Casimir inequalities for a spin-(1, 1, ½, ½, 1) Heisenberg strip with five sites and two squares per cell

Each cell n ∈ ℤ has spins aₙ, bₙ, cₙ, dₙ and fₙ of lengths 1, 1, ½, ½ and 1 (ħ = 1), and

H = Σₙ [aₙ·bₙ + fₙ·aₙ₊₁ + 4 (aₙ·cₙ + dₙ·aₙ₊₁ + bₙ·dₙ + cₙ·fₙ + cₙ·dₙ)].

Bound the ground-state energy per cell, e, in exact rationals by adding angular momenta.

Bounds and percentage ranges are rounded outwards (lower ends down, upper ends up), but a fraction's decimal after ≈ is rounded to the nearest. The gap and percentages come from the printed bounds.

Averaged over n, let x = ⟨aₙ·bₙ + fₙ·aₙ₊₁⟩/2, y = ⟨aₙ·cₙ + dₙ·aₙ₊₁⟩/2, z = ⟨bₙ·dₙ + cₙ·fₙ⟩/2 and u = ⟨cₙ·dₙ⟩, so that e = 2x + 8y + 8z + 4u. A block here is two groups of spins, with one coupling inside each and one between them. The pairs in a group of total length A add up to [A(A + 1) − Σs(s + 1)]/2, and groups of lengths A ≥ B have a scalar product in [−B(A + 1), AB]. A block's lowest level, averaged over its images under the lattice's symmetries, is a linear inequality on the means, and a linear program combines these.

Single bonds give x ≥ −2, y ≥ −1, z ≥ −1 and u ≥ −3/4, so e ≥ −4 − 8 − 8 − 3 = −23.

Blocks of three spins:
- a₂·(f₁ + b₂) ≥ −1×(2 + 1), so x ≥ −3/2 (the last optimum had −2).
- c₁·(a₁ + f₁) ≥ −½×(2 + 1), so y + z ≥ −3/2 (was −2).
- c₁·(a₁ + d₁) ≥ −½×(3/2 + 1), so y + u ≥ −5/4 (was −7/4).
- d₁·(b₁ + c₁) ≥ −½×(3/2 + 1), so z + u ≥ −5/4 (was −7/4).
Then e = 2x + 6(y + z) + 2(y + u) + 2(z + u) ≥ −3 − 9 − 5/2 − 5/2 = −17. An optimal point is x = −3/2, y = −3/4, z = −3/4, u = −1/2.

Blocks of four spins:
- a₂·(d₁ + f₁ + b₂) ≥ −1×(5/2 + 1), so 2x + y ≥ −7/2 (was −15/4).
- c₁·(a₁ + d₁ + f₁) ≥ −½×(5/2 + 1), so y + z + u ≥ −7/4 (was −2).
Then e = (2x + y) + 4(y + z) + 3(y + z + u) + (z + u) ≥ −7/2 − 6 − 21/4 − 5/4 = −16. An optimal point is x = −3/2, y = −1/2, z = −1, u = −1/4. Such blocks of five or six gain nothing in x, y, z and u alone.

All two-group blocks of up to six among seven consecutive spins (ordered a₁, b₁, c₁, d₁, f₁, a₂, …), with 18 unknowns, stay at −16.

From above, take products of blocks in which two groups at full length are coupled to their least total spin. The projection theorem gives the moments, and a bond between blocks has their product. Periods of 1 and 2 cells were searched.
- Single spins, repeated every two cells: point a₁, d₁, f₁, b₂, c₂ up and b₁, c₁, a₂, d₂, f₂ down. Then x = −1, y = −1/2, z = −1/2 and u = −1/4, so e ≤ −11.
- Pairs: nothing lower was found.
- Up to five spins, repeated every two cells: couple b₁ + a₂ + f₂ (spin 3) with d₁ + c₂ (spin 1) to total spin 2, pointing down, so that, for example, ⟨b₁·d₁⟩ = −2/3, ⟨bᶻ₁⟩ = −8/9 and ⟨dᶻ₁⟩ = 1/3; likewise b₂ + a₃ + f₃ with d₂ + c₃, pointing up. Then x = −64/81, y = −2/3, z = −2/3 and u = −1/9, so e ≤ −1028/81 ≈ −12.6914.

Numerically, locally translation-invariant density matrices on 9 spins certify e ≥ −14.993 (2 s for the best cluster tried), and a matrix-product state of bond dimension 32 certifies e ≤ −14.705 (2 s). The gap between the rational bounds −16 and −1028/81 is 3.31, about 23% of |e| ≈ 14.705. By the numerical bounds, the rational lower bound's own error is 30 to 40% of that gap.

The matrix-product state has x = −1.1953, y = −0.6391, z = −0.7712 and u = −0.2582 (uncertified). Its excess over −16 is the sum of each inequality's slack times its multiplier:

inequality | slack | multiplier | product
2x + y ≥ −7/2 | 0.4703 | 1 | 0.4703
y + z ≥ −3/2 | 0.0897 | 4 | 0.3588
y + z + u ≥ −7/4 | 0.0815 | 3 | 0.2445
z + u ≥ −5/4 | 0.2206 | 1 | 0.2206

These products, from the rounded means, add up to 1.2942.